The anatomy of a DQG certificate for triplet BeO, (8e, 8o)

The bond length is set to 1.50 Å. H is the Coulomb Hamiltonian of 8 electrons in the 8 natural orbitals of a ³B₂ CASSCF/cc-pVDZ solution, with 2 inner orbitals (2 a₁) kept full. This finite model is defined by its integrals in double precision, and its lower bounds say nothing about the continuum.

Orbitals (C2v labels; main atomic weights; outer means beyond the valence shells):
1 (a₁): σ on O; O 2s 88%, O 2p 11%
2 (a₁): σ on O; O 2p 81%, Be 2s 8%
3 (b₁): O 2pπ
4 (a₁): σ on Be; Be 2s 75%, Be 2p 21%
5 (b₂): O 2pπ
6 (b₁): partly outer O pπ
7 (a₁): partly outer σ
8 (b₂): partly outer O pπ

The determinant Φ with occupations |22211000⟩ and unpaired spins up lies at −89.4523 hartree. E is H's lowest triplet eigenvalue, in millihartree (mEh) from there, and −E will be called the correlation energy. Which spin and symmetry blocks of the D, Q and G conditions carry the lower bound, and which squares hold its slack?

Energy bounds are rounded outwards (lower ones down, upper ones up). The gaps and percentages that follow come from the printed numbers, except the channels' shares in Φ and Ψ, which are rounded to add up to 100%.

⟨H⟩ is linear in the one- and two-electron density matrices (the moments), so its minimum under conditions that every state obeys is a lower bound, here certified in interval arithmetic. The minimizing moments are called the optimum. With annihilators a, occupations n = a†a and their total N, ⟨B†B⟩ ≥ 0 for any linear combination B of monomials aa (D), a†a† (Q) or a†a (G). For aaa (T1) or a†aa (T2), the three-electron terms cancel in ⟨B†B + BB†⟩ ≥ 0. T2′ is ⟨B†B + CC†⟩ ≥ 0, where C is of type a†aa and B adds single annihilators to it. The moments are averaged over the triplet (Φ's and Ψ's below, too), and obey the sum rules ⟨S²⟩ = 2 and ⟨X(N − 8)⟩ = 0 for X = 1 or a†a. So the 8 electrons form 9 singlet and 19 triplet pairs, as do the 8 holes. The singlet operators are P(p,q) = (a_p↑a_q↓ + a_q↑a_p↓)/√2, P(p,p) = a_p↑a_p↓ and C(p,q) = (a†_p↑a_q↑ + a†_p↓a_q↓)/√2, and the triplets are represented by R(p,q) = a_p↑a_q↑ and M(p,q) = a†_p↑a_q↓. Each condition thus splits into a singlet and a triplet channel, which are matrices with a row for each operator.

Full CI (592 ³B₂ functions) gives a state Ψ with the leading weights |22211000⟩ 0.969, |21111110⟩ 0.0073, |22011200⟩ 0.0055, |22110101⟩ 0.0046, |20211020⟩ 0.0040, |21210011⟩ 0.0034 and occupations 1.997, 1.977, 1.974, 1.001, 0.992, 0.026, 0.022, 0.011. Another triplet lies only about 2.0 mEh higher, so an optimum may resemble a mixture of states more than Ψ. Ψ proves E ≤ −74.488 and is numerically exact, so a lower bound's gap to that is its own slack. DQG gives E ≥ −100.6 in 0.09 s, a gap of 26.112 mEh, or 35% of the correlation energy.

The multipliers found write H − L = Σ w B†B, with L the bound and w ≥ 0 in mEh, up to the sum rules and the spin average. So in Φ the squares add up to −L = 100.6 mEh. These are the largest, with the leading terms of each normalized B (all such details are uncertified).
block | terms of B that annihilate Φ | its other terms | w | ⟨B†B⟩ in Φ | product
G singlet A₁ | 0.60 C(2,7) + 0.48 C(3,6) + 0.46 C(5,8) + … | −0.34 C(4,4) + 0.13 C(6,3) + 0.13 C(8,5) + 0.11 C(7,2) + 0.08 C(1,1) + … | 1725 | 0.039 | 67.3
Q singlet A₁ | 0.94 P†(1,1) + 0.17 P†(5,5) + 0.17 P†(3,3) + … | 0.09 P†(5,8) + 0.05 P†(6,6) + 0.04 P†(8,8) + 0.03 P†(7,7) + … | 916 | 0.0087 | 7.97
G triplet A₁ | 0.61 M(2,7) + 0.44 M(1,1) + 0.33 M(5,8) + … | −0.06 M(7,2) − 0.05 M(6,3) − 0.05 M(8,5) − 0.04 M(5,5) + 0.02 M(4,2) + … | 672 | 0.0097 | 6.52
G triplet A₁ | 0.80 M(1,1) − 0.45 M(2,7) − 0.18 M(3,6) + … | 0.04 M(7,2) + 0.03 M(6,3) + 0.02 M(8,5) + 0.02 M(5,5) − 0.01 M(4,2) + … | 796 | 0.0032 | 2.55
That is 84% of the sum.

In Ψ they add up to the gap, and the bound would be exact if every B annihilated Ψ. These are the largest there.
block | terms of B that annihilate Φ | its other terms | w | ⟨B†B⟩ in Ψ | product
G singlet A₁ | 0.60 C(2,7) + 0.48 C(3,6) + 0.46 C(5,8) + … | −0.34 C(4,4) + 0.13 C(6,3) + 0.13 C(8,5) + 0.11 C(7,2) + 0.08 C(1,1) + … | 1725 | 0.0017 | 2.93
Q singlet A₁ | 0.94 P†(1,1) + 0.17 P†(5,5) + 0.17 P†(3,3) + … | 0.09 P†(5,8) + 0.05 P†(6,6) + 0.04 P†(8,8) + 0.03 P†(7,7) + … | 916 | 0.0025 | 2.29
G triplet A₁ | 0.61 M(2,7) + 0.44 M(1,1) + 0.33 M(5,8) + … | −0.06 M(7,2) − 0.05 M(6,3) − 0.05 M(8,5) − 0.04 M(5,5) + 0.02 M(4,2) + … | 672 | 0.0024 | 1.61
G singlet B₂ | 0.71 C(5,7) + 0.68 C(2,8) + 0.15 C(1,8) + … | 0.04 C(8,4) + 0.02 C(8,1) + 0.02 C(5,2) + 0.02 C(7,5) + 0.01 C(8,2) + … | 304 | 0.0044 | 1.34
That is 31% of the sum.

Each channel's share of those two sums, over all its squares before rounding, and the bound without it:
channel | rows | in Φ | in Ψ | E ≥ without it | factor on the gap
D singlet | 36 | 5% | 6% | −108.0 | ×1.28
D triplet | 28 | 1% | 14% | −121.0 | ×1.78
Q singlet | 36 | 10% | 20% | −163.8 | ×3.42
Q triplet | 28 | < 1% | < 1% | −100.6 | ×1.00
G singlet | 64 | 72% | 43% | −1060 | ×37.7
G triplet | 64 | 12% | 17% | −113.1 | ×1.48

Without the G singlet, the optimum violates G, for example on orbitals 2 [σ on O], 3 [O 2pπ], 6 [partly outer O pπ] and 7 [partly outer σ]. Take B₁ = a†₆↑a₃↑, B₂ = a†₂↑a₇↑ and B₃ = a†₂↓a₇↓.
rounded mean of | Ψ | optimum
B₁†B₁ = n₃↑(1−n₆↑) = n₃↑ − n₃↑n₆↑ | 0.986 | 0.803
B₂†B₂ = (1−n₂↑)n₇↑ = n₇↑ − n₂↑n₇↑ | 0.010 | 0.092
B₃†B₃ = (1−n₂↓)n₇↓ = n₇↓ − n₂↓n₇↓ | 0.010 | 0.092
B₁†B₂ = a†₃↑a₆↑a†₂↑a₇↑ = −a†₂↑a†₃↑a₇↑a₆↑ | −0.034 | −0.311
B₁†B₃ = a†₃↑a₆↑a†₂↓a₇↓ = −a†₂↓a†₃↑a₇↓a₆↑ | −0.049 | −0.278
B₂†B₃ = a†₇↑a₂↑a†₂↓a₇↓ = −a†₂↓a†₇↑a₇↓a₂↑ | 0.005 | −0.018
For B = B₁ + B₂ + B₃, the last column gives ⟨B†B⟩ = 0.803 + 0.092 + 0.092 − 2×0.311 − 2×0.278 − 2×0.018 = −0.227, against 0.850 in Ψ.

Without the Q singlet, the optimum violates Q, for example on orbital 5 [O 2pπ]. For B = a†₅↑a†₅↓, B†B = (1−n₅↑)(1−n₅↓) = 1 − n₅↑ − n₅↓ + n₅↑n₅↓ has the mean 0.009 in Ψ, but −0.110 in that optimum.

Without the D triplet, the optimum violates D, for example on orbitals 3 [O 2pπ] and 6 [partly outer O pπ]. For B = a₆↑a₃↑, B†B = n₃↑n₆↑ has the mean 0.001 in Ψ, but −0.012 in that optimum.

Without the G triplet, the optimum violates G, for example on orbital 1 [σ on O]. For B = a†₁↑a₁↓, B†B = (1−n₁↑)n₁↓ = n₁↓ − n₁↑n₁↓ has the rounded mean 0.000 in Ψ, but −0.016 in that optimum.

Without the D singlet, the optimum violates D, for example on orbital 4 [σ on Be]. For B = a₄↓a₄↑, B†B = n₄↑n₄↓ has the mean 0.001 in Ψ, but −0.023 in that optimum.

Dropping a single symmetry block of G gives these lower bounds, and factors on the gap.
symmetry | rows | singlet | triplet
A₁ | 24 | −1030 (×36.6) | −112.4 (×1.45)
A₂ | 8 | −102.0 (×1.05) | −100.6 (×1.00)
B₁ | 16 | −107.3 (×1.26) | −101.0 (×1.02)
B₂ | 16 | −107.4 (×1.26) | −100.8 (×1.01)

Adding three-index channels to DQG, one at a time:
added | rows | E ≥ | gap closed | seconds
T1 doublet | 168 | −90.35 | 39% | 0.2
T1 quartet | 56 | −97.5 | 12% | 0.1
T2′ doublet | 520 | −76.298 | 93% | 1.0
T2′ quartet | 224 | −93.87 | 26% | 0.2
all four | 968 | −75.351 | 97% | 1.4